Is there a gap in a qubit chain with the moves 001 ↔ 100 and 101 ↔ 110?

Each site of an infinite chain has the states |0⟩, |1⟩, and H = Σhᵢ, where hᵢ acts on 3 consecutive sites as P₁ + P₂ + (1/2)P₃, with orthogonal projectors on
P₁: 3|001⟩ − 2|100⟩
P₂: 3|101⟩ − |110⟩
P₃: |011⟩
Bound Δ, the infimum of the positive spectrum over all finite defects and domain walls between zero-energy states.

All bounds are rounded outwards (lower ones down, upper ones up). The percentage width comes from the printed bounds, as does the percentage after “at least”, which is rounded down.

The moves conserve the count N(1). Up to period 3, the repeating patterns on which no term acts are 0 and 1.

Upper bounds. H maps a finite defect in such patterns only to other shapes and positions of it, and any positive level among these is at least Δ (z is the Bloch phase per step, tried at ±1). A search of hundreds of defects for low levels gave these examples:
- …111 0 111… only hops, in steps of 1. On it 10H = 15 − 3z − 3z⁻¹. At z = 1 this is 9/10.
- …000 1 000… only hops, in steps of 2. On it 13H = 13 − 6z − 6z⁻¹. At z = 1 this is 1/13.
- …111 0000111 000… reaches more than 1000 shapes. Keeping 3, 10, 40, 200, 1000 of them, always adding the narrowest neighbour (widths up to 7, 7, 7, 9, 11), and minimizing ⟨H²⟩/⟨H⟩, which ignores zero modes, gives Δ ≤ 2.07, 0.440, 0.164, 0.0967, 0.0730.

On 4 sites, h₁+h₂ splits the strings on which it acts into connected classes:
0001 0100 (and 1 more with this spectrum): [[9,−6], [−6,4]]/13, eigenvalues 0, 1
0011 1001 1010 1100: [[155,−60,0,0], [−60,130,0,−60], [0,0,117,−39], [0,−60,−39,53]]/130, characteristic polynomial 1690x⁴ − 5915x³ + 6608x² − 2437x + 72, eigenvalues 0.0323, 0.748, 1.07, 1.65
0101 0110: [[9,−3], [−3,6]]/10, characteristic polynomial 20x² − 30x + 9, eigenvalues (15 − 3√5)/20, (15 + 3√5)/20
0111: 1/2
1011 1101 1110: [[14,−3,0], [−3,10,−3], [0,−3,1]]/10, characteristic polynomial 200x³ − 500x² + 292x − 1, eigenvalues 0.00344, 0.921, 1.58

On 5 sites, h₁+h₂+h₃ has these lowest classes:
00011 01001 01010 01100: [[155,−60,0,0], [−60,130,0,−60], [0,0,117,−39], [0,−60,−39,118]]/130, characteristic polynomial 6760x⁴ − 27040x³ + 36884x² − 19727x + 3267, eigenvalues 0.298, 0.787, 1.20, 1.71
00101 00110 10001 10010 10100 11000: [[207,−39,−60,0,0,0], [−39,168,0,−60,0,0], [−60,0,130,0,−60,0], [0,−60,0,130,0,−60], [0,0,−60,0,157,−39], [0,0,0,−60,−39,53]]/130, characteristic polynomial (13x − 7)(13x − 19)(3380x⁴ − 15210x³ + 21601x² − 9627x + 288), eigenvalues 0.0322, 7/13, 0.797, 19/13, …
00111 10011 10101 10110 11001 11010 11100: [[155,−60,0,0,0,0,0], [−60,195,0,0,−60,0,0], [0,0,234,−39,−39,0,0], [0,0,−39,195,0,−39,0], [0,−60,−39,0,143,0,−60], [0,0,0,−39,0,130,−39], [0,0,0,0,−60,−39,53]]/130, eigenvalues 0.0464, 0.710, 0.940, 1.17, …
01011 01101 01110: [[14,−3,0], [−3,15,−3], [0,−3,6]]/10, eigenvalues 1/2, 6/5, 9/5
01111: 1/2
10111 11011 11101 11110: [[14,−3,0,0], [−3,15,−3,0], [0,−3,10,−3], [0,0,−3,1]]/10, characteristic polynomial 400x⁴ − 1600x³ + 2048x² − 842x + 3, eigenvalues 0.00359, 0.899, 1.27, 1.83

Lower bounds. Let εₘ be the least nonzero level of m consecutive terms with open ends. Terms more than 2 apart commute, so their products are ≥ 0, and ‖h‖ ≤ 1. Squaring the block and adding its translates, as Knabe did, then gives Δ ≥ (mεₘ − 2²)/(m − 2), which no length below makes positive. More flexibly, a semidefinite program makes Σᵢⱼhᵢhⱼ/(m − |i − j|) − γΣhᵢ/m + Y⊗1 − 1⊗Y ≥ 0 on the block, where Y acts on the excited states of m − 1 terms, within each class of strings that they connect. Over all translates Y cancels and only distant products are missing, so H² ≥ γH and Δ ≥ γ.
m | largest matrix | εₘ ≥ | in the class of | unknowns in Y | γ | seconds
3 | 7 | 0.00359 | 10111 | 22 | fails (≈ −0.27) | 0.03
4 | 13 | 0.00360 | 101111 | 80 | fails (≈ −0.0085) | 0.04
5 | 24 | 0.00360 | 1011111 | 283 | 0.0250 | 0.1
6 | 46 | 0.00360 | 10111111 | 1015 | 0.0477 | 0.5
7 | 86 | 0.00360 | 101111111 | 3714 | 0.0521 | 10
8 | 166 | 0.00360 | 1011111111 | – | not run | 0.2
9 | 314 | 0.00360 | 10111111111 | – | not run | 0.2

What mattered at m = 6. Each version of that inequality is limited by a worst block state (uncertified), whose products at distance 0, 1, … add up to about the best γ, in units of its energy. With Y = 0 it has ≈0, <1, 2, 13, 42, 43% of its energy on successive terms, whereas Y forces equal shares.
version | % of its energy in the leading parts of h | products by distance | γ
Y = 0 | P₁: 51, P₃: 31, P₂: 18 | 0.846, −0.799, −0.218, 0.036, 0.001, ≈0 | none
no products beyond distance 2 | P₁: 50, P₃: 33, P₂: 17 | 0.837, −0.579, −0.306 | none
full | P₁: 49, P₃: 34, P₂: 17 | 0.8282, −0.6164, −0.2245, 0.0421, 0.0157, 0.0026 | 0.0477

So 0.0521 ≤ Δ ≤ 0.0730, a width of 29% of the upper bound. The level ε₉ ≤ 0.00361, with ≈0, ≈0, ≈0, ≈0, ≈0, <1, 2, 38, 60% of its energy on successive terms, lies at least 93% below Δ: the ends put it inside the bulk gap.